Relaxation rate of a facilitated spin chain with a softened constraint

In equilibrium the sites of an infinite chain independently hold 0 or 1, with probabilities 2/3 and 1/3. Site i is redrawn at rate 1 if at least one of the sets {i − 1} and {i + 2} holds only 1's, and at rate 1/20 otherwise. Bound the generator's gap Δ.

All bounds are rounded outwards (lower ones down, upper ones up). The percentage width comes from the printed bounds, as does the percentage after “at least”, which is rounded down.

Minus the generator is H = Σhᵢ, where hᵢ = g(1 − average over site i), and the rate g depends on the context, which is written with a dot for that site. Comparison with independent sites gives Δ ≥ 1/20.

On 2 free sites (in parentheses) between fixed ones, the nonzero blocks of H are
0(00,01,10,11)00: [[2,−1,−1,0], [−2,3,0,−1], [−2,0,22,−20], [0,−2,−40,42]]/60, characteristic polynomial x(20x − 1)(600x² − 660x + 41), eigenvalues 0, 1/20, (33 − √843)/60, (33 + √843)/60
0(00,01,10,11)01: [[21,−20,−1,0], [−40,41,0,−1], [−2,0,22,−20], [0,−2,−40,42]]/60, eigenvalues 0, 1/20, 1, 21/20
0(00,01,10,11)10 (and 2 more with this spectrum): [[21,−1,−20,0], [−2,22,0,−20], [−40,0,60,−20], [0,−40,−40,80]]/60, characteristic polynomial x(x − 1)(60x² − 123x + 25), eigenvalues 0, 0.229, 1, 1.82
0(00,01,10,11)11 (and 2 more with this spectrum): [[2,−1,−1,0], [−2,3,0,−1], [−2,0,3,−1], [0,−2,−2,4]]/3, eigenvalues 0, 1 (×2), 2

On 3 free sites, the slowest blocks of H are
0(000,001,010,011,100,101,110,111)00: [[3,−1,−1,0,−1,0,0,0], [−2,23,0,−1,0,−20,0,0], [−2,0,23,−20,0,0,−1,0], [0,−2,−40,62,0,0,0,−20], [−2,0,0,0,23,−1,−20,0], [0,−40,0,0,−2,62,0,−20], [0,0,−2,0,−40,0,62,−20], [0,0,0,−40,0,−40,−40,120]]/60, characteristic polynomial x(900x² − 1275x + 166)²(3600x³ − 12480x² + 8953x − 567), eigenvalues 0, 0.0700, 0.145 (×2), 0.901, 1.27 (×2), …
0(000,001,010,011,100,101,110,111)01 (and 2 more with this spectrum): [[22,−20,−1,0,−1,0,0,0], [−40,61,0,−1,0,−20,0,0], [−2,0,23,−20,0,0,−1,0], [0,−2,−40,62,0,0,0,−20], [−2,0,0,0,42,−20,−20,0], [0,−40,0,0,−40,100,0,−20], [0,0,−2,0,−40,0,62,−20], [0,0,0,−40,0,−40,−40,120]]/60, characteristic polynomial x(x − 1)(20x − 21)(60x² − 123x + 25)(1800x³ − 7380x² + 7203x − 787), eigenvalues 0, 0.125, 0.229, 1, 21/20, …

A short certificate, checked exactly, is M = 0.1{h₁,h₂} + 0.25{h₂,h₃} + 0.32{h₃,h₄} + 0.33{h₄,h₅} + 0.58{h₁,h₃} + 0.06{h₂,h₄} + 0.36{h₃,h₅} + 0.5{h₁,h₄} + 0.5{h₂,h₅} + {h₁,h₅} + ΣᵢΣ_P aᵢ(P) g(P) Pᵢ ≥ 0, where h = Σg(P) P, with one projector P for each context:
context | g | a₁, a₂, a₃, a₄, a₅ | g − Σa
0·00 | 1/20 | 0.02, 0.01, −0.1, 0.02, 0.02 | 0.08
0·01 | 1 | 0.3, 0.05, 0.5, 0, 0.07 | 0.08
0·10 | 1/20 | 0.8, −1.1, −0.1, −0.45, 0.82 | 0.08
0·11 | 1 | 0.23, 0.15, 0.6, −0.1, 0.04 | 0.08
1·00 | 1 | 0, 0.15, 0.3, 0.3, 0.17 | 0.08
1·01 | 1 | 0.1, 0, 0.4, 0.1, 0.32 | 0.08
1·10 | 1 | −0.1, 0.27, 0.26, 0.42, 0.07 | 0.08
1·11 | 1 | 0.4, −0.26, 0.1, 0.5, 0.18 | 0.08
The anticommutators have total weight 1 at each distance up to 4, as in H², and farther terms commute and have products ≥ 0. So the translates of M add up to at most H² − 0.08H, and Δ ≥ 0.08.

Upper bounds. A test function Σₓe^(ikx)uₓ gives Δ ≤ f/S, its Dirichlet form over its variance, per site. Below, [w] is 1 where the string w occurs and 0 elsewhere. For u = [000000] at k = 0, f sums probability × rate × |change|² over one direction of each move that contributes: 00000(1→0)00000 0.00578 × 1/30 × 36; 00000(1→0)00001 0.00289 × 1/30 × 25; 00000(1→0)0001 256/59049 × 1/30 × 16; 00000(1→0)001 128/19683 × 1/30 × 9; 00000(1→0)01 64/6561 × 2/3 × 4; 00000(1→0)10 64/6561 × 1/30 × 1; 00000(1→0)11 32/6561 × 2/3 × 1; 10000(1→0)00000 0.00289 × 1/30 × 25; 10000(1→0)00001 0.00145 × 1/30 × 16; 10000(1→0)0001 128/59049 × 1/30 × 9; 10000(1→0)001 64/19683 × 1/30 × 4; 10000(1→0)01 32/6561 × 2/3 × 1; 1000(1→0)00000 256/59049 × 1/30 × 16; 1000(1→0)00001 128/59049 × 1/30 × 9; 1000(1→0)0001 64/19683 × 1/30 × 4; 1000(1→0)001 32/6561 × 1/30 × 1; 100(1→0)00000 128/19683 × 1/30 × 9; 100(1→0)00001 64/19683 × 1/30 × 4; 100(1→0)0001 32/6561 × 1/30 × 1; 10(1→0)00000 64/6561 × 1/30 × 4; 10(1→0)00001 32/6561 × 1/30 × 1; 1(1→0)00000 32/2187 × 2/3 × 1. S is the Fourier sum of the covariances at all distances, and both come from unrounded values. The best few distinct bounds from each length of string, with k the best multiple of π/2 or π/3 for each u:
u | mean | covariance at distance 0, 1, … | k | S | f | Δ ≤
[0] | 2/3 | 2/9 | 0 | 2/9 | 52/405 | 26/45
[00] | 4/9 | 20/81, 8/81 | 0 | 4/9 | 86/405 | 43/90
[01] | 2/9 | 14/81, −4/81 | π | 22/81 | 2/15 | 27/55
[000] | 8/27 | 152/729, 80/729, 32/729 | 0 | 376/729 | 68/405 | 153/470
[100] | 4/27 | 92/729, −16/729, −16/729 | π/3 | 92/729 | 262/3645 | 131/230
[0000] | 16/81 | 1040/6561, 608/6561, 320/6561, 128/6561 | 0 | 3152/6561 | 0.1245 | 0.260
[00000] | 32/243 | 0.114, 0.0704, 0.0412, 0.0217, … | 0 | 0.398 | 0.0922 | 0.232
[000000] | 64/729 | 0.0801, 0.0508, 0.0313, 0.0183, … | 0 | 0.308 | 0.0680 | 0.221
Optimizing u on 2, 3, 7, 9 sites (2, 4, 64, 256 parameters, 0.6 s) gives Δ ≤ 0.4776, 0.290, 0.168, 0.163 at k = 0.

Lower bounds. Let εₘ be the least nonzero level of m consecutive terms with the worst fixed boundary. Terms more than 2 apart commute, so their products are ≥ 0, and ‖h‖ ≤ 1. Squaring the block and adding its translates, as Knabe did, then gives Δ ≥ (mεₘ − 2²)/(m − 2), which no length below makes positive. More flexibly, a semidefinite program makes Σᵢⱼhᵢhⱼ/(m − |i − j|) − γΣhᵢ/m + Y⊗1 − 1⊗Y ≥ 0 on the block, where Y acts on the excited states of m − 1 terms, within each class of strings that they connect. Over all translates Y cancels and only distant products are missing, so H² ≥ γH and Δ ≥ γ.
m | largest matrix | εₘ ≥ | that boundary | unknowns in Y | γ | seconds
3 | 8 | 0.0700 | 0…00 | 48 | fails (≈ −0.16) | 0.02
4 | 16 | 0.0789 | 0…00 | 224 | 0.0263 | 0.06
5 | 32 | 0.0880 | 0…00 | 960 | 0.124 | 0.6
6 | 64 | 0.0937 | 0…00 | 3968 | 0.140 | 16
7 | 128 | 0.0966 | 0…00 | – | not run | 0.07
8 | 256 | 0.0975 | 0…00 | – | not run | 0.4

What mattered at m = 5. Each version of that inequality is limited by a worst block state (uncertified), whose products at distance 0, 1, … add up to about the best γ, in units of its energy. With Y = 0 it has 56, 5, 36, 2, 1% of its energy on successive terms, whereas Y forces equal shares.
version | % of its energy in the leading contexts | products by distance | γ
Y = 0 | 0·11: 26, 0·00: 21, 1·00: 16, 0·01: 14, the rest: 23 | 0.687, −0.065, −0.775, 0.018, 0.025 | none
no products beyond distance 2 | 0·00: 40, 0·01: 20, 1·00: 12, 1·10: 10, the rest: 18 | 0.5704, −0.2146, −0.3446 | 0.0111
full | 0·00: 70, 0·01: 17, 1·00: 6, 0·11: 3, the rest: 4 | 0.322, −0.066, −0.198, 0.032, 0.034 | 0.124

So 0.140 ≤ Δ ≤ 0.163, a width of 14% of the upper bound. The level ε₈ ≤ 0.0976, with <1, 1, 2, 5, 10, 19, 28, 35% of its energy on successive terms, lies at least 30% below Δ: the ends put it inside the bulk gap.